The scattering length of the potential (e^(−r) − e^(−4r))/r in the s wave, bounded by its Born series

In the continuum in three dimensions, H = −∇² + g v(r) (ħ = 1, mass ½), with v(r) = (e^(−r) − e^(−4r))/r. At zero energy and ℓ = 0 the radial function R approaches 1 − a/r. How tightly do N Born terms confine a at g = −1.6 and g = 50, and what changes with ℓ = 1?

Bounds are rounded outwards (lower ones down, upper ones up), as is the limit on the eigenvalues x, but coefficients in formulas go to the nearest. Percentages, except shares of μ, come from the printed numbers.

In the Born series a = m₀g − m₁g² + m₂g³ − …, each order inserts v and the zero-energy Green function 1/max(r, s) once more. Piecewise Taylor polynomials enclose these nested integrals in 0.3 s:

m₀ = ∫ r² v dr = 15/16 = 0.9375
m₁ ≈ 0.4078125, m₂ ≈ 0.1990440, m₃ ≈ 0.09890116, m₄ ≈ 0.04930867, m₅ ≈ 0.02460040, m₆ ≈ 0.01227503

These are moments of a positive measure μ on the eigenvalues x of the Birman–Schwinger kernel K = √v (−∇²)⁻¹ √v, and a = ∫ g dμ/(1 + gx). Here Tr K = 3/4 = 0.75 and Tr K² ≈ 0.26297, which exceeds each x², so 0 < x < 1/1.95. For g > −1.95, Jensen's inequality for dμ shows that 0.937500g/(1 + 0.435000g) is below a for repulsion and above it for attraction. For x dμ it gives a ≤ 0.937500g − 0.407813g²/(1 + 0.488077g). For (1 − 1.95x)dμ, whose mean is (m₁ − 1.95m₂)/(m₀ − 1.95m₁) ≈ 0.138309, it gives a ≥ 0.194805g/(1 + 0.138309g) + 0.742695g/(1 + 20g/39). With m₀m₂ − m₁² ≈ 0.020293, m₀m₃ − m₁m₂ ≈ 0.011547 and m₁m₃ − m₂² ≈ 0.00071461, the two-point Gauss rule sharpens the first formula to (0.937500g + 0.125655g²)/(1 + 0.569032g + 0.0352151g²). Decimals are shown rounded, while these formulas, the Born sums and the bounds use unrounded ones. The tables use such rules for N moments, fixing nodes at the ends of the range as needed (Radau, Lobatto), and gaps are relative to a as found by direct integration.

At g = −1.6 the sector has no bound state, since 1.6 < 1.95:
N | Born sum | lower | upper | gap
1 | −1.500 | −8.36 | −1.50 | 104%
2 | −2.544 | −7.32 | −4.93 | 36%
3 | −3.359 | −7.03 | −6.26 | 12%
4 | −4.007 | −6.86 | −6.557 | 4.6%
5 | −4.524 | −6.620 | −6.57081 | 0.75%
6 | −4.937 | −6.5748 | −6.571573 | 0.049%
7 | −5.267 | −6.571666 | −6.57159002 | 0.0012%
Direct integration (uncertified) gives −6.57159050, so the four-term sum misses by 39% and the Gauss rule by 0.22%.

At g = 50 the series diverges, its radius being below m₀/m₁ ≈ 2.299:
N | Born sum | lower | upper | gap
1 | 46.88 | 1.75 | 46.9 | 1310%
2 | −972.7 | 2.06 | 8.61 | 190%
3 | 23910 | 2.62 | 6.75 | 120%
4 | −594200 | 3.07 | 5.78 | 78%
5 | 1.481×10⁷ | 3.10 | 3.81 | 21%
6 | −3.696×10⁸ | 3.395 | 3.77 | 11%
7 | 9.220×10⁹ | 3.399 | 3.486 | 2.5%
Direct integration (uncertified) gives 3.456, so the upper bound has 86% of the slack at N = 4.

With ℓ = 1, R approaches r − a/r²:
m₀ = ∫ r⁴ v dr/3 = 255/128 ≈ 1.992188
m₁ ≈ 0.08074805, m₂ ≈ 0.006049663, m₃ ≈ 0.0005375887
Now Tr K = 1/4 = 0.25 and Tr K² ≈ 0.012840, so 0 < x < 1/8.8. For g > −8.8, 1.58008g/(1 + 0.0214661g) + 0.412103g/(1 + 5g/44) ≤ a ≤ 1.99219g − 0.0807480g²/(1 + 0.0749202g). At g = −1.6 that is −3.42395 ≤ a ≤ −3.42236, around the integrated −3.423148, a gap of 0.046% instead of 12%. The Gauss rule (1.99219g + 0.129022g²)/(1 + 0.105296g + 0.00123121g²) gives a ≤ −3.423121. Numerically, the largest x is 1/10.15 instead of 1/2.004, and its share of μ 26% instead of 85%.